Free energy of dense polymers with rings on the square lattice

Each edge of the infinite square lattice is empty (0) or carries a bond (1). A vertex has Boltzmann weight 2 with one bond; 1 with two bonds in line; 3 with two bonds at a right angle; and is otherwise forbidden. Bound κ = lim Z^(1/N), where Z sums these weights on a rectangle of N vertices, with the outgoing edges free. The free energy per vertex is −kT ln κ.

Bounds are rounded outwards (lower ones down, upper ones up), and the gaps between them come from the printed numbers.

Let λₙ and μₙ be the growth factors of Z per row on an open strip and on a cylinder, with rows of n vertices. Building Z column by column instead uses a matrix S that is symmetric, because the weights are mirror symmetric. Rayleigh's principle for S, with half of a strip as trial vector, gives κ^(n−m) ≥ λₙ/λₘ for even m < n, and tr Sⁿ gives κⁿ ≤ μₙ for even n (Calkin–Wilf).

Each growth factor is the top eigenvalue of a transfer matrix T, in which a row stands for the n edges that lead to the next. Rows equivalent under spatial symmetry form one class. Entry (i, j) sums the weights of all rows of class j that can follow one of class i. Rows that are forbidden, or that nothing can follow, are left out.

With no vertices a row is one free edge, so λ₀ = 2.
Strip of 1, on 0, 1: T = [5 8; 8 1], so λ₁ = 3 + 2√17 ≈ 11.246.
Strip of 2, on 00, 01, 11: T = [13 38 34; 19 36 5; 34 10 1] has the characteristic factor x³ − 50x² − 1411x + 29600, so λ₂ ≈ 64.733.
Cylinder of 2, joined both ways round, on 00, 01, 11: T = [9 24 22; 12 22 2; 22 4 1] has the characteristic factor x³ − 32x² − 551x + 8698, so μ₂ ≈ 40.316.
Strip of 3, on 000, 001, 010, 011, 101, 111: T = [33 102 44 166 69 140; 51 75 83 153 6 19; 44 166 4 20 140 25; 83 153 10 27 19 5; 69 12 140 38 0 2; 140 38 25 10 2 1] maps (26, 20, 20, 17, 15, 14) to (9595, 7443, 7334, 6232, 5508, 5114), so 5114/14 ≤ λ₃ ≤ 7443/20. Numerically, λ₃ ≈ 368.70.
Cylinder of 3, on 000, 001, 011, 111: T = [13 60 99 62; 20 70 74 13; 33 74 26 2; 62 39 6 1] maps (37, 30, 25, 22) to (6120, 4976, 4135, 3636), so 3636/22 ≤ μ₃ ≤ 4976/30. Numerically, μ₃ ≈ 165.59.
Strip of 4, on 0000, 0001, 0010, 0011, 0101, 0110, 0111, 1001, 1011, 1111: T = [85 254 240 438 312 205 674 205 618 586; 127 219 375 342 321 337 630 26 81 83; 120 375 217 367 349 26 103 309 616 95; 219 342 367 592 74 65 108 51 89 19; 156 321 349 74 586 38 99 30 83 10; 205 674 52 130 76 4 20 586 190 25; 337 630 103 108 99 10 27 83 29 5; 205 52 618 102 60 586 166 4 12 13; 309 81 616 89 83 95 29 6 13 2; 586 166 190 38 20 25 10 13 4 1] maps (32, 25, 25, 21, 18, 21, 17, 20, 16, 14) to (67839, 52639, 52292, 44408, 38393, 44342, 36022, 42114, 33520, 29843), so 52292/25 ≤ λ₄ ≤ 38393/18. Numerically, λ₄ ≈ 2110.3.
Cylinder of 4, on 0000, 0001, 0011, 0101, 0111, 1111: T = [49 272 484 144 696 322; 68 318 376 174 379 44; 121 376 392 24 100 13; 72 348 48 322 88 4; 174 379 100 44 30 2; 322 176 52 8 8 1] maps (16, 12, 10, 8, 8, 7) to (17862, 13396, 11451, 9116, 8938, 7919), so 13396/12 ≤ μ₄ ≤ 11451/10. Numerically, μ₄ ≈ 1125.8.

Each eigenvalue lies between a Rayleigh quotient and the largest ratio (Tv)ᵢ/vᵢ of a positive vector (Collatz–Wielandt), and what follows uses those enclosures unrounded, or the exact values. The table skips some odd n, takes the best m, and gives the least gap so far in ln κ over the estimated entropy, Δ ≈ 0.905 per vertex.
n | m | κ ≥ | κ ≤ | gap/Δ | time
1 | 0 | 5.6231 | – | – | <0.01 s
2 | 0 | 5.6891 | 6.3495 | 12% | <0.01 s
3 | 2 | 5.6956 | – | 12% | <0.01 s
4 | 2 | 5.7096 | 5.7925 | 1.6% | <0.01 s
5 | 4 | 5.7108 | – | 1.6% | <0.01 s
6 | 4 | 5.7137 | 5.7276 | 0.27% | <0.01 s
8 | 6 | 5.7146 | 5.7173 | 0.052% | <0.01 s
10 | 8 | 5.71483 | 5.71536 | 0.010% | 0.01 s
12 | 10 | 5.71487 | 5.71499 | 0.0023% | 0.05 s
14 | 12 | 5.714881 | 5.714906 | 0.00048% | 0.2 s
16 | 14 | 5.7148831 | 5.7148888 | 0.00011% | 0.9 s

Parity matters here: λ₂/λ₁ = 5.756 exceeds κ and μ₃^(1/3) = 5.491 is below κ.

Altogether 1.74307384 ≤ ln κ ≤ 1.74307484. With all weights raised to the powers 1 ∓ 0.002, μ₁₆ gives κ ≤ 5.7053232 and κ ≤ 5.7244728. As ln κ is convex in that power, chords to κ ≥ 5.7148831 bound its slope, the mean log weight per vertex: 0.8371 ≤ ⟨ln w⟩ ≤ 0.8384. So the entropy has 0.9046 ≤ ln κ − ⟨ln w⟩ ≤ 0.9060.